Is there a gap in a chain of 4 species with biased exchange?

Each site of an infinite chain has the states |0⟩, |1⟩, |2⟩, |3⟩, and H = Σhᵢ, where hᵢ acts on 2 consecutive sites as P₁ + P₂ + P₃ + P₄ + P₅, with orthogonal projectors on
P₁: |02⟩ − 4|20⟩
P₂: |03⟩ − 2|30⟩
P₃: |12⟩ − 3|21⟩
P₄: 2|13⟩ − 3|31⟩
P₅: |23⟩ − 4|32⟩
Bound Δ, the infimum of the positive spectrum over all finite defects and domain walls between zero-energy states.

All bounds are rounded outwards (lower ones down, upper ones up). The factor after “at least” comes from the printed bounds, and is rounded down.

The moves conserve the counts N(1), N(2) and N(3). Up to period 3, the repeating patterns on which no term acts are 0, 1, 2, 3, 01, 001 and 011.

Upper bounds. H maps a finite defect in such patterns only to other shapes and positions of it, and any positive level among these is at least Δ (z is the Bloch phase per step, tried at ±1). A search of hundreds of defects for low levels gave these examples:
- …000 2 000… only hops, in steps of 1. On it 17H = 17 − 4z − 4z⁻¹. At z = 1 this is 9/17.
- …000 3 000… only hops, in steps of 1. On it 5H = 5 − 2z − 2z⁻¹. At z = 1 this is 1/5.
- …111 3 111… only hops, in steps of 1. On it 13H = 13 − 6z − 6z⁻¹. At z = 1 this is 1/13.

On 3 sites, h₁+h₂ splits the strings on which it acts into connected classes. Those with the lowest nonzero levels are:
003 030 300 (and 1 more with this spectrum): [[1,−2,0], [−2,5,−2], [0,−2,4]]/5, eigenvalues 0, 3/5, 7/5
013 031 301: [[20,−30,0], [−30,58,−26], [0,−26,52]]/65, characteristic polynomial x(65x² − 130x + 56), eigenvalues 0, (65 − 3√65)/65, (65 + 3√65)/65
023 032 203 230 302 320: [[10,−20,−20,0,0,0], [−20,97,0,0,−34,0], [−20,0,97,−34,0,0], [0,0,−34,73,0,−20], [0,−34,0,0,73,−20], [0,0,0,−20,−20,160]]/85, characteristic polynomial x(x − 2)(289x² − 578x + 237)², eigenvalues 0, (17 − 2√13)/17 (×2), (17 + 2√13)/17 (×2), 2
103 130 310: [[13,−26,0], [−26,72,−30], [0,−30,45]]/65, characteristic polynomial x(65x² − 130x + 49), eigenvalues 0, (65 − 4√65)/65, (65 + 4√65)/65
113 131 311 (and 1 more with this spectrum): [[4,−6,0], [−6,13,−6], [0,−6,9]]/13, eigenvalues 0, 7/13, 19/13
123 132 213 231 312 321: [[351,−520,−663,0,0,0], [−520,2760,0,0,−1020,0], [−663,0,2669,−1020,0,0], [0,0,−1020,1660,0,−520], [0,−1020,0,0,1751,−663], [0,0,0,−520,−663,4069]]/2210, characteristic polynomial x(x − 2)(34x² − 68x + 25)², eigenvalues 0, (34 − 3√34)/34 (×2), (34 + 3√34)/34 (×2), 2

Lower bounds. Let εₘ be the least nonzero level of m consecutive terms with open ends. Terms more than 1 apart commute, so their products are ≥ 0, and ‖h‖ ≤ 1. Squaring the block and adding its translates, as Knabe did, then gives Δ ≥ (mεₘ − 1)/(m − 1), which no length below makes positive. Gosset and Mozgunov's weights j(m + 1 − j) on the terms give (35/32)(ε₅ − 1/7) at m = 5. A semidefinite program also finds a γ for which H² − γH splits into positive m-term pieces and positive distant products, so Δ ≥ γ.
m | largest matrix | εₘ ≥ | in the class of | Gosset–Mozgunov | unknowns in the program | γ | seconds
2 | 6 | 0.4855 | 123 | none | 5 | 0.0769230 | 0.05
3 | 12 | 0.3052 | 1123 | 0.00722 | – | not run | 0.03
4 | 30 | 0.2236 | 11123 | 0.0280 | – | not run | 0.09
5 | 90 | 0.1798 | 111123 | 0.0404 | – | not run | 0.3

A short certificate, checked exactly, is M = {h₁,h₂} + ΣᵢΣ_P aᵢ(P) Pᵢ ≥ 0, where h = ΣP:
projector | a₁, a₂ | 1 − Σa
P₁ | 1/2, 11/26 | 1/13
P₂ | 1/3, 23/39 | 1/13
P₃ | 2/3, 10/39 | 1/13
P₄ | 6/13, 6/13 | 1/13
P₅ | 1/4, 35/52 | 1/13
The anticommutators have total weight 1 at distance 1, as in H², and farther terms commute and have products ≥ 0. So the translates of M add up to at most H² − (1/13)H, and Δ ≥ 1/13. On each class of connected states on which a term acts, M is
002 020 200 (and 1 more with this spectrum): [[187,−852,416], [−852,4045,−2548], [416,−2548,3536]]/7514, eigenvalues 0, 0.171, 0.863
003 030 300 (and 1 more with this spectrum): [[115,−308,156], [−308,837,−442], [156,−442,260]]/975, characteristic polynomial x(24375x² − 30300x + 749), eigenvalues 0, 0.0252, 1.22
012 021 201: [[170,−627,468], [−627,2427,−2184], [468,−2184,3120]]/6630, eigenvalues 0, 0.0926, 0.770
013 031 301: [[360,−774,468], [−774,1681,−1040], [468,−1040,676]]/2535, characteristic polynomial x(12675x² − 13585x + 168), eigenvalues 0, 0.0125, 1.06
023 032 203 230 302 320: eigenvalues 0, 0.0243, 0.0641, 1.33, 1.37, …
102 120 210: [[165,−816,468], [−816,4330,−3198], [468,−3198,3978]]/6630, eigenvalues 0, 0.151, 1.13
103 130 310: [[299,−910,468], [−910,2804,−1476], [468,−1476,810]]/2535, eigenvalues 0, 0.0128, 1.53
112 121 211 (and 1 more with this spectrum): [[100,−417,351], [−417,1862,−1833], [351,−1833,2340]]/3900, eigenvalues 0, 0.0714, 1.03
113 131 311 (and 1 more with this spectrum): [[24,−60,36], [−60,150,−90], [36,−90,54]]/169, eigenvalues 0 (×2), 228/169
123 132 213 231 312 321: eigenvalues 0, 0.00895, 0.0129, 1.58, 1.62, …
223 232 322 (and 1 more with this spectrum): [[595,−2588,832], [−2588,11405,−4212], [832,−4212,3536]]/15028, eigenvalues 0, 0.116, 0.918

The certificate meets the last defect's level, so Δ = 1/13 exactly. The level ε₅ exceeds Δ by a factor of at least 2.3.